The Neumann gap of a polyomino of 16 squares

· · A B · C · · ·
· · D E · F G H I
J K L M N O P · ·

With ∂ψ/∂n = 0 on the boundary of these 16 unit squares, the continuum −∇² has λ₁ = 0. Bound λ₂. Where is its eigenfunction steepest?

Bounds are rounded outwards (lower ones down, upper ones up). Widths come from the printed bounds.

Let m be the mean of ψ on a square. Over adjacent pairs, Σ(m − m′)² ≤ ∫|∇ψ|², and the variance within the squares is at most ∫|∇ψ|²/π². Adding the variances between and within them gives 1/λ₂ ≤ 1/a + 1/π², where a is the gap of the squares' graph Laplacian.

Dropping AD, DL and GP leaves a tree. Join every pair of squares by its path. By Cauchy–Schwarz, 16/a is at most the largest total length of the paths through one link.

link | smaller side | sizes | each side's summed distances to it | total length
MN | ABDEJKLM | 8, 8 | 14, 20 | 8×8 + 8×14 + 8×20 = 336
NO | CFGHIOP | 7, 9 | 13, 22 | 7×9 + 9×13 + 7×22 = 334
FO | CFGHI | 5, 11 | 7, 32 | 5×11 + 11×7 + 5×32 = 292
EM | ABDE | 4, 12 | 4, 34 | 4×12 + 12×4 + 4×34 = 232
FG | GHI | 3, 13 | 3, 44 | 3×13 + 13×3 + 3×44 = 210
LM | JKL | 3, 13 | 3, 36 | 3×13 + 13×3 + 3×36 = 186
GH | HI | 2, 14 | 1, 57 | 2×14 + 14×1 + 2×57 = 156
KL | JK | 2, 14 | 1, 49 | 2×14 + 14×1 + 2×49 = 140
BE | AB | 2, 14 | 1, 47 | 2×14 + 14×1 + 2×47 = 136
HI | I | 1, 15 | 0, 71 | 15 + 71 = 86
JK | J | 1, 15 | 0, 63 | 15 + 63 = 78
AB | A | 1, 15 | 0, 61 | 15 + 61 = 76
CF | C | 1, 15 | 0, 49 | 15 + 49 = 64
DE | D | 1, 15 | 0, 49 | 15 + 49 = 64
OP | P | 1, 15 | 0, 43 | 15 + 43 = 58

So a ≥ 1/21 and λ₂ ≥ 0.0473. The full Laplacian has the diagonal (2, 2, 1, 3, 3, 3, 3, 2, 1, 1, 2, 3, 3, 2, 3, 2). With 0.083 taken off it, the pivots are 1.92, 1.40, 0.917, 2.20, 1.34, 1.83, 2.37, 1.49, 0.248, 0.917, 0.826, 0.962, −0.059, 19.0, 2.06, 0.0017. Only M's is negative, so a > 0.083 and λ₂ ≥ 0.0823. From above, try a bilinear ψ with these corner values:

  ·   · −16 −16 −15  17  17   ·   ·   ·
  ·   · −15 −15 −14  16  16  20  23  24
−21 −20 −16 −13  −7   9  15  19  23  24
−21 −20 −17 −12  −4   6  14  16   ·   ·

Summed from A to P, ∫|∇ψ|² = (6 + 12 + 6 + 24 + 220 + 186 + 102 + 76 + 6 + 6 + 76 + 100 + 322 + 1050 + 322 + 82)/6 = 1298/3, ∫ψ² = (8652 + 8106 + 9804 + 7842 + 5506 + 7140 + 11076 + 16294 + 19884 + 15132 + 12028 + 7618 + 3076 + 552 + 4516 + 9256)/36 = 73241/18 and ∫ψ = 1. Without its mean, ψ gives λ₂ ≤ 0.107. On triangles of diameter h, Crouzeix–Raviart elements with Liu's correction, and conforming linear ones, give these lower and upper bounds:

h | edges | lower | upper | width/upper | time
1 | 110 | 0.088 | 0.108 | 19% | 10 ms
1/2 | 412 | 0.0938 | 0.1015 | 7.6% | 20 ms
1/4 | 1592 | 0.0960 | 0.0991 | 3.1% | 40 ms
1/8 | 6256 | 0.0969 | 0.0981 | 1.2% | 0.2 s (also bounding λ₃ to λ₆)

As the last mesh also gives λ₃ ≥ 0.408, the level is simple. An accurate trial state spends these percentages of its kinetic energy in each square, uncertified (rounding makes the sum 97%):

 ·  · <1 <1  · <1  ·  ·  ·
 ·  ·  1  6  ·  6  4  3 <1
<1  2  4 16 36 16  3  ·  ·

M, N and O take 68% of it, on 19% of the area.